Weighted clusters for the transverse-field Ising antiferromagnet on the trellis lattice, J = (1, 1, 1), h = 1.5

Spins 1/2 with Pauli matrices X, Y, Z sit on the infinite trellis lattice (3³.4²). Its 2D cell has two sites (A1, A2), and A1(1,0) is A1 shifted by (1,0) cells. Each cell's five bonds form three symmetry classes:
class 1, J₁ = 1: A1–A1(1,0), A2–A2(1,0) (making chains)
class 2, J₂ = 1: A1–A2, A1–A2(1,0) (making chains)
class 3, J₃ = 1: A1–A2(0,1) (making dimers)
H = Σ J ZᵢZⱼ − h Σ Xᵢ counts each bond once, with h = 1.5. Bound the ground-state energy per site, e.

Bounds are rounded outwards (lower ones down, upper ones up), and a tiny safety margin can shift even round values. Unless stated otherwise, gaps and percentages come from the printed numbers.

Let z₁, z₂, z₃ be the means of ⟨ZZ⟩ over each class and x that of ⟨X⟩ over the sites. Then e = z₁ + z₂ + 0.5 z₃ − 1.5 x. A site's X term anticommutes with its half of its bonds, of norm 2.5. Their squares add, so e ≥ −√(1.5² + 2.5²) ≥ −2.9155.

Any state bounds e from above. These repeat a unit along the given cell vectors, perhaps with commuting or disjoint gates on top, so that interval arithmetic can evaluate them on the infinite lattice.
optimized unit | repeated by | e ≤
four unentangled spins | (2,0) (1,−1) | −1.875 + 10⁻⁶
four spins with 10 commuting gates exp(−iθSᶻSᶻ), one a bond, in local axes | (2,0) (1,−1) | −1.8934
one 16-site cluster | (3,1) (2,−2) | −1.8893
one 16-site cluster joined by three 4-site gates | (4,0) (2,−2) | −1.8951

For Anderson's cluster bound, spread one cell's total couplings, 2 for z₁, 2 for z₂, 1 for z₃ and −3 for x, over the matching terms in a cluster, to make an operator W. Averaged over its symmetry copies, ⟨W⟩ = 2e in the ground state, so e ≥ λ/2 for its lowest eigenvalue λ. The weights can be tuned, and other terms added with weights that cancel over equivalent places, since neither changes that average. These are five of 38 clusters tried with tuned weights, each the best trade-off of bound and simplicity in its size range, except III, picked as a weaker contrast:
I, A1 with its five neighbours: A1, A2(0,1), A2, A2(1,0), A1(1,0), A1(−1,0)
II, A1 with its five neighbours and two further sites: A1, A2(0,1), A2, A2(1,0), A1(1,0), A1(−1,0), A2(1,1), A2(−1,1)
III, a square with four of its ten neighbours: A1, A1(1,0), A2(1,1), A2(0,1), A2, A1(1,1), A1(−1,1), A2(2,0)
IV, a triangle with six of its seven neighbours and two further sites: A1, A2, A2(1,0), A1(1,0), A1(−1,0), A2(−1,0), A2(2,0), A1(0,−1), A1(1,−1), A1(−1,−1), A1(2,−1)
V, a triangle with its seven neighbours and three further sites: A1, A2, A2(1,0), A2(0,1), A1(0,−1), A1(1,−1), A2(1,−1), A1(1,0), A1(−1,0), A2(−1,0), A2(2,0), A1(−1,−1), A1(2,−1)

The table has certified lower bounds on e, with the number of free weights in brackets. The gap is from a row's best bound to the best trial state's energy, relative to that energy's magnitude, 1.8951.
cluster | sites | bonds by class | equal weights | tuned weights | added pair terms | added three-site terms | gap | seconds
I | 6 | 3+4+1 | −2.1304 | −2.0073 (5) | −2.0019 (9) | −1.9941 (23) | 5.2% | 0.2
II | 8 | 5+4+3 | −2.0653 | −1.9806 (8) | −1.9680 (25) | −1.9627 (100) | 3.6% | 5
III | 8 | 2+4+2 | −2.8278 | −2.7294 (1) | none free | none free | 44% | 0.3
IV | 11 | 8+6+4 | −2.0356 | −1.9618 (12) | −1.9507 (56) | not run | 2.9% | 8
V | 13 | 8+8+5 | −2.0588 | −1.9561 (16) | −1.9465 (82) | not run | 2.7% | 65
On V, tuned weights close 63% of the gap from −2.0588 and added pair terms 5.9%. The 6 sites of I beat the 8 of III by 0.7353.

Number the sites of IV from 1 to 11. Each row's terms share its weight evenly.
for | terms | equal weight | mean in a ground state of that W | tuned weight
z₁ | 1–4, 1–5 | 0.5 | −0.431 | 0.06
z₁ | 2–3 | 0.25 | −0.607 | 0.848
z₁ | 2–6, 3–7 | 0.5 | −0.496 | 0.947
z₁ | 8–9 | 0.25 | −0.692 | 0.07
z₁ | 8–10, 9–11 | 0.5 | −0.628 | 0.075
z₂ | 1–2, 1–3 | 2/3 | −0.122 | 0.965
z₂ | 2–5, 3–4 | 2/3 | −0.086 | 0.571
z₂ | 4–7, 5–6 | 2/3 | −0.258 | 0.464
z₃ | 2–8, 3–9 | 0.5 | −0.703 | 0.812
z₃ | 6–10, 7–11 | 0.5 | −0.564 | 0.188
x | 1 | −3/11 | 0.771 | −0.036
x | 2, 3 | −6/11 | 0.574 | −1.953
x | 4, 5 | −6/11 | 0.827 | −0.002
x | 6, 7 | −6/11 | 0.705 | −0.466
x | 8, 9 | −6/11 | 0.537 | −0.458
x | 10, 11 | −6/11 | 0.684 | −0.085
Equal weights let x be 0.537 on site 8 but 0.827 on the equivalent site 4. Tuning gives these two terms the weights −0.23 and −0.0010, and both means become 0.686 in a mixture of the tuned W's lowest states. With these rounded weights, interval Cholesky factorization proves W ≥ −3.9236, so e ≥ −1.9618.

That optimum still tells apart operators that the lattice makes equivalent. Added terms equalize the sets (a), (b) and (c) in turn, each the best of up to four tried, using seven of the 44 further free weights.
set | added terms | mean just before its turn | weight
(a) | Y₁Y₄, Y₁Y₅ | 0.233 | 0.06
(a) | Y₂Y₃ | 0.180 | 0.02
(a) | Y₃Y₇, Y₂Y₆ | 0.174 | 0.03
(a) | Y₈Y₉ | 0.114 | −0.06
(a) | Y₉Y₁₁, Y₈Y₁₀ | 0.115 | −0.05
(b) | Y₃Y₈, Y₂Y₉ | −0.039 | 0.01
(b) | Y₂Y₁₀, Y₃Y₁₁ | −0.020 | 0.08
(b) | Y₆Y₈, Y₇Y₉ | −0.085 | −0.09
(c) | Y₁Y₆, Y₁Y₇ | −0.096 | −0.05
(c) | Y₂Y₄, Y₃Y₅ | −0.028 | 0.05
The 16 earlier weights are now 0.19, 0.87, 0.9, 0.01, 0.03, 1, 0.6, 0.4, 0.92, 0.08, −0.1, −2.03, −0.08, −0.33, −0.43, −0.03. With this rounding, W ≥ −3.9136, so e ≥ −1.9568, a gain of 0.005. With unrounded weights, the three steps bring 56%, 26% and 18% of the gain. The table's −1.9507 comes from a separate certificate, with all 56 free weights tuned to seven decimals.

The best lower bound is the table's entry for V with added pair terms, whose certificate isn't printed. So −1.9465 ≤ e ≤ −1.8951, which is 0.0201 to 0.0715 below the unentangled state's −1.875. Diagonalizing 16 sites with periods (4,0) (1,−2) gives an uncertified −1.9117.
uncertified mean | optimum of cluster V | best trial state | difference × coefficient in e
z₁ | −0.5172 | −0.6872 | −0.1700
z₂ | −0.1320 | −0.0200 | 0.1120
z₃ | −0.5929 | −0.6951 | −0.0511
x | 0.6671 | 0.5603 | 0.1602
The last column adds up to 0.0511, which differs from cluster V's gap of 0.0514 owing to rounding.

Retuning cluster IV, without added terms, at other values of h gives these bounds, beside its uncertified means:
h | e ≥ | z₁ | z₂ | z₃ | x
0 | −1.5001 | −1.00 | 0.00 | −1.00 | 0.00
0.5 | −1.5436 | −0.97 | −0.004 | −0.97 | 0.18
1 | −1.6842 | −0.83 | −0.03 | −0.84 | 0.40
2 | −2.3392 | −0.34 | −0.16 | −0.42 | 0.81
2.5 | −2.7651 | −0.25 | −0.15 | −0.32 | 0.88
3.5 | −3.6843 | −0.16 | −0.12 | −0.20 | 0.94
Used as a trial state at another h, the original ground state has energy e + (−x)(h − 1.5), which can't be below that row's bound. Since e ≤ −1.8951, h = 2.5 gives x ≤ (−2.7651 + 1.8951)/(−1) ≤ 0.870 and h = 1 gives x ≥ (−1.6842 + 1.8951)/0.5 ≥ 0.421.